Bounds on the magnetization curve of the spin-3/2 Heisenberg antiferromagnet on the octahedral lattice

Spins 3/2 sit on the infinite octahedral lattice (corner-sharing octahedra, as the anions of a cubic perovskite). Its 3D cell has three sites (A1 to A3), and A2(−1,0,0) is A2 shifted by (−1,0,0) cells. Each cell's twelve bonds are equivalent, with J = 1: A1–A2, A1–A2(−1,0,0), A1–A2(0,0,1), A1–A2(−1,0,1), A1–A3, A1–A3(−1,0,0), A1–A3(0,1,0), A1–A3(−1,1,0), A2–A3, A2–A3(0,1,0), A2–A3(0,0,−1), A2–A3(0,1,−1).
H = Σ J Sᵢ·Sⱼ − h Σ Sᶻᵢ counts each bond once, with ħ = 1. Bound the ground-state energy per site e at every h ≥ 0, and the field h* at which all spins become polarized.

Decimal bounds and ranges are rounded outwards (lower ends down, upper ends up). Gaps come from the rounded bounds.

Let c be the mean of ⟨S·S⟩ over the bonds, and m that of ⟨Sᶻ⟩. Then e = 4c − hm. A piece with total spin T has Tᶻ ≤ T, so any rising line under its levels, plotted against T, is an operator inequality in Tᶻ. Averaged over the piece's symmetry copies, it holds for these means in any state. S₁, S₂, … are a piece's spins as listed, and a sum of spins shares its letter with its quantum number.

The bond A1–A2 has levels −15/4, −11/4, −3/4, 9/4 at T = 0, 1, 2, 3, so c ≥ max[−15/4, 2m − 15/4, 4m − 19/4, 6m − 27/4].
(a) On the square pyramid {A1, A2, A2(0,0,1), A3, A3(0,1,0)}, K = S₂+S₃, L = S₄+S₅ and T = S₁+K+L give S₁·K + S₁·L + K·L = (1/2)T(T+1) − (1/2)L(L+1) − (1/2)K(K+1) − 15/8. Its lowest level for each T is −27/2, −12, −19/2, −6, −3/2, 4, 21/2, 18 at T = 1/2, 3/2, 5/2, 7/2, 9/2, 11/2, 13/2, 15/2, and Tᶻ averages to 5m. So
  8c ≥ max[−27/2, (15/2)m − 57/4, (25/2)m − 63/4, (35/2)m − 73/4, (45/2)m − 87/4, (55/2)m − 105/4, (65/2)m − 127/4, (75/2)m − 153/4].

Minimizing e under these, with c ≤ 9/4 and |m| ≤ 3/2, gives a broken line:
h | optimal c | optimal m | e ≥
0 to 15/4 | −27/16 | 1/10 | −27/4 − (1/10)h
15/4 to 25/4 | −3/2 | 3/10 | −6 − (3/10)h
25/4 to 35/4 | −19/16 | 1/2 | −19/4 − (1/2)h
35/4 to 45/4 | −3/4 | 7/10 | −3 − (7/10)h
45/4 to 55/4 | −3/16 | 9/10 | −3/4 − (9/10)h
55/4 to 65/4 | 1/2 | 11/10 | 2 − (11/10)h
65/4 to 75/4 | 21/16 | 13/10 | 21/4 − (13/10)h
above 75/4 | 9/4 | 3/2 | 9 − (3/2)h
As e is concave in h, and its slope is at least −3/2, only the corners need proof, each by a positive combination of the inequalities. For example:
  h = 0: e = 4c ≥ −27/4
  h = 45/4: e = (1/4)(16c − 45m) ≥ −87/8
  h = 75/4: e = (1/4)(16c − 75m) ≥ −153/8

Trial states give upper bounds. In the cone state the spins have azimuth 0° at A1, 120° at A2, 240° at A3 in every cell, and one polar angle θ. So e ≤ −(9/2) sin²θ + 9 cos²θ − (3/2)h cos θ, which is least at cos θ = (1/18)h, up to 1.
State 1 has all spins up: c = 9/4 and m = 3/2, so e ≤ 9 − (3/2)h.

The pieces are added one at a time below. Gaps are relative to 4.500, the size of the trial energy at h = 0. The last column is what the inequalities allow once e is at most the trial energy, before that is rounded.
h | e ≥ from bonds | with (a) | e ≤ | gap | m over its saturated value
0 | −15.000 | −6.750 | −4.500 (cone) | 50% | ≤ 0.36
5 | −15.000 | −7.500 | −5.541 (cone) | 44% | ≤ 0.57
10 | −16.000 | −10.000 | −8.666 (cone) | 30% | 0.16 to 0.77
15 | −18.500 | −14.500 | −13.875 (cone) | 14% | 0.53 to 0.94

Above h = 75/4 the lower bound equals the polarized state's energy, so h* ≤ 75/4. The cone is lower than that state up to h = 18. So 18.000 ≤ h* ≤ 18.750.